3 spin-polarized fermions with Coulomb and linear forces in 2D

In the 2D continuum (ħ = 1), 3 spin-polarized fermions have H = Σ pᵢ²/2 + Σ (−1/rᵢⱼ + rᵢⱼ/10), with 3 pairs. Bound the lowest energy E at zero total momentum.

Final and intermediate bounds are rounded outwards (lower ones down, upper ones up), with their coefficients rounded in the safe direction. Gaps come from the printed numbers.

1. Hall and Post's identity. At zero total momentum Σ pᵢ² = Σ (pᵢ − pⱼ)²/3, so H is 2/3 of a sum over pairs of h = −∇² − 3/(2r) + 0.15r. All 3 pairs are odd in r.

2. A Coulomb envelope. Positive powers of r are convex in 1/r, so they lie above their tangents, and −∇² − g/r ≥ −g²/(2ℓ + 1)² at angular momentum ℓ.
Touching at r = 2, h ≥ −∇² + 0.6 − 2.1/r ≥ 0.6 − 2.1²/9 = 0.11 for odd pairs.
So E ≥ 2·0.11 = 0.22.

3. Local energies. If φu > 0 and Q = r(h − ε)(φu)/φ ≥ 0, then h ≥ ε at that angular momentum, by Barta's inequality. The polynomial u is the series solution of Q = 0, cut off and rounded down.
Odd pairs are lowest at ℓ = 1.
ε = 0.16, φ = r·exp(−0.92r): Q = −ru″ − (3 − 1.84r)u′ + (1.26 − 1.0064r + 0.15r²)u.
Then u = 1 + 0.42r gives Q ≥ 0.2956r − 0.2727r² + 0.063r³ ≥ 0, as 0.2727² ≤ 4·0.2956·0.063.
ε = 0.180, φ = r·exp(−1.1r): Q = −ru″ − (3 − 2.2r)u′ + (1.8 − 1.39r + 0.15r²)u.
Then u = 1 + 0.6r + 0.126r² gives Q ≥ 0.002r + 0.0972r² − 0.08514r³ + 0.0189r⁴ ≥ 0, as 0.08514² ≤ 4·0.0972·0.0189.
ε = 0.189, φ = r·exp(−1.3r): Q = −ru″ − (3 − 2.6r)u′ + (2.4 − 1.879r + 0.15r²)u.
Then u = 1 + 0.8r + 0.265r² + 0.0440r³ gives Q ≥ 0.001r + 0.0008r² + 0.07086r³ − 0.04293r⁴ + 0.0066r⁵ ≥ 0, as 0.04293² ≤ 4·0.07086·0.0066.
The first polynomial gives E ≥ 2·0.16 = 0.32, and the last E ≥ 2·0.189 = 0.378.

4. A trial state. Fill the unit oscillator's orbitals, labelled by right and left circular quanta: (0,0) (1,0) (0,1) for all spins parallel. The pair distribution follows from the form factors ⟨a|e^(ik·r)|b⟩, quoted without e^(−x/2), where x = k²/2. Each mode contributes the Laguerre polynomial Lₙ(y) on the diagonal, and the squared modulus (m!/n!)y^(n−m)[Lₘ^(n−m)(y)]² between m < n quanta, with y = x/2. The squared form factors between different orbitals are x/2 for (0,0)(1,0), (0,0)(0,1); x²/4 for (1,0)(0,1).
The diagonal form factors sum to 3 − x, whose square is 9 − 6x + x².
Exchange removes the sum of all squared moduli, 3 + x².
Halving the rest, Σ⟨e^(ik·rᵢⱼ)⟩ = (3 − 3x)e^(−x). By Fourier transformation, xʲe^(−x) adds to ⟨rˢ⟩ the Gaussian's value times (−s/2)(1 − s/2)…(j − 1 − s/2).
In Σ⟨1/rᵢⱼ⟩ the powers of x count as 1, 1/2 times √(π/2), which gives (3 − 3/2)·√(π/2) ≥ 1.8799.
In Σ⟨rᵢⱼ⟩ the powers of x count as 1, −1/2 times √(π/2), which gives (3 + 3/2)·√(π/2) ≤ 5.6400.
No particle can lose a quantum, so the centre of mass is in its ground state, and the relative motion has the oscillator energy 2 + 2 = 4, half of it kinetic.

5. The upper bound. Stretching that state by t gives ⟨H⟩ ≤ 2/t² − 1.8799/t + 0.564t. At t = 1.36, E ≤ 0.467.

Result: 0.378 ≤ E ≤ 0.467. Relative to the trial state's kinetic energy, 2/1.36² ≈ 1.08, the gaps are 22.9% (Coulomb envelope), 13.6% (first polynomial) and 8.2% (last polynomial). The pair's numerical solution, which guided each ε, would give 0.401 (uncertified).

Second case. 3 spin-polarized fermions have H = Σ pᵢ²/2 + Σ (−1/rᵢⱼ + rᵢⱼ/4), with 3 pairs.

1. Hall and Post's identity. At zero total momentum Σ pᵢ² = Σ (pᵢ − pⱼ)²/3, so H is 2/3 of a sum over pairs of h = −∇² − 3/(2r) + 3r/8. All 3 pairs are odd in r.

2. A Coulomb envelope.
Touching at r = 1.7, h ≥ −∇² + 1.275 − 2.58375/r ≥ 1.275 − 2.58375²/9 ≥ 0.5332 for odd pairs.
So E ≥ 2·0.5332 ≥ 1.066.

3. Local energies.
Odd pairs are lowest at ℓ = 1.
ε = 0.61, φ = r·exp(−1.1r): Q = −ru″ − (3 − 2.2r)u′ + (1.8 − 1.82r + 0.375r²)u.
Then u = 1 + 0.6r gives Q ≥ 0.58r − 0.717r² + 0.225r³ ≥ 0, as 0.717² ≤ 4·0.58·0.225.
ε = 0.65, φ = r·exp(−1.4r): Q = −ru″ − (3 − 2.8r)u′ + (2.7 − 2.61r + 0.375r²)u.
Then u = 1 + 0.9r + 0.29r² gives Q ≥ 0.02r + 0.433r² − 0.420r³ + 0.108r⁴ ≥ 0, as 0.420² ≤ 4·0.433·0.108.
ε = 0.687, φ = r·exp(−1.6r): Q = −ru″ − (3 − 3.2r)u′ + (3.3 − 3.247r + 0.375r²)u.
Then u = 1 + 1.1r + 0.4878r² + 0.1023r³ gives Q ≥ 0.0006r + 0.00046r² + 0.14828r³ − 0.14925r⁴ + 0.038362r⁵ ≥ 0, as 0.14925² ≤ 4·0.14828·0.038362.
ε = 0.697, φ = r·exp(−1.8r): Q = −ru″ − (3 − 3.6r)u′ + (3.9 − 3.937r + 0.375r²)u.
Then u = 1 + 1.3r + 0.726r² + 0.221r³ + 0.0365r⁴ gives Q ≥ 0.005r + 0.0005r² + 0.001938r³ + 0.07012r⁴ − 0.06083r⁵ + 0.01368r⁶ ≥ 0, as 0.06083² ≤ 4·0.07012·0.01368.
The first polynomial gives E ≥ 2·0.61 = 1.22, and the last E ≥ 2·0.697 = 1.394.

4. A trial state. As in the last case.

5. The upper bound. Stretching that state by t gives ⟨H⟩ ≤ 2/t² − 1.8799/t + 1.41t. At t = 1.1, E ≤ 1.495.

Result: 1.394 ≤ E ≤ 1.495. Relative to the trial state's kinetic energy, 2/1.1² ≈ 1.65, the gaps are 26.0% (Coulomb envelope), 16.7% (first polynomial) and 6.1% (last polynomial). The pair's numerical solution would give 1.422 (uncertified).

Third case. 3 spin-polarized fermions have H = Σ pᵢ²/2 + Σ (−1/rᵢⱼ + rᵢⱼ), with 3 pairs.

1. Hall and Post's identity. At zero total momentum Σ pᵢ² = Σ (pᵢ − pⱼ)²/3, so H is 2/3 of a sum over pairs of h = −∇² − 3/(2r) + 3r/2. All 3 pairs are odd in r.

2. A Coulomb envelope.
Touching at r = 1.2, h ≥ −∇² + 3.6 − 3.66/r ≥ 3.6 − 3.66²/9 = 2.1116 for odd pairs.
So E ≥ 2·2.1116 ≥ 4.223.

3. Local energies.
Odd pairs are lowest at ℓ = 1.
ε = 2.33, φ = r·exp(−1.7r): Q = −ru″ − (3 − 3.4r)u′ + (3.6 − 5.22r + 1.5r²)u.
Then u = 1 + 1.2r gives Q ≥ 3.18r − 4.77r² + 1.8r³ ≥ 0, as 4.77² ≤ 4·3.18·1.8.
ε = 2.44, φ = r·exp(−2.1r): Q = −ru″ − (3 − 4.2r)u′ + (4.8 − 6.85r + 1.5r²)u.
Then u = 1 + 1.6r + 0.94r² gives Q ≥ 0.03r + 2.94r² − 4.04r³ + 1.41r⁴ ≥ 0, as 4.04² ≤ 4·2.94·1.41.
ε = 2.52, φ = r·exp(−2.4r): Q = −ru″ − (3 − 4.8r)u′ + (5.7 − 8.28r + 1.5r²)u.
Then u = 1 + 1.9r + 1.458r² + 0.5383r³ gives Q ≥ 0.006r + 0.0009r² + 1.5975r³ − 2.2702r⁴ + 0.80745r⁵ ≥ 0, as 2.2702² ≤ 4·1.5975·0.80745.
ε = 2.55, φ = r·exp(−2.7r): Q = −ru″ − (3 − 5.4r)u′ + (6.6 − 9.84r + 1.5r²)u.
Then u = 1 + 2.2r + 2.07r² + 1.058r³ + 0.2939r⁴ gives Q ≥ 0.98226r⁴ − 1.3050r⁵ + 0.44085r⁶ ≥ 0, as 1.3050² ≤ 4·0.98226·0.44085.
The first polynomial gives E ≥ 2·2.33 = 4.66, and the last E ≥ 2·2.55 = 5.1.

4. A trial state. As in the last case.

5. The upper bound. Stretching that state by t gives ⟨H⟩ ≤ 2/t² − 1.8799/t + 5.64t. At t = 0.77, E ≤ 5.275.

Result: 5.1 ≤ E ≤ 5.275. Relative to the trial state's kinetic energy, 2/0.77² ≈ 3.37, the gaps are 31.2% (Coulomb envelope), 18.2% (first polynomial) and 5.2% (last polynomial). The pair's numerical solution would give 5.178 (uncertified).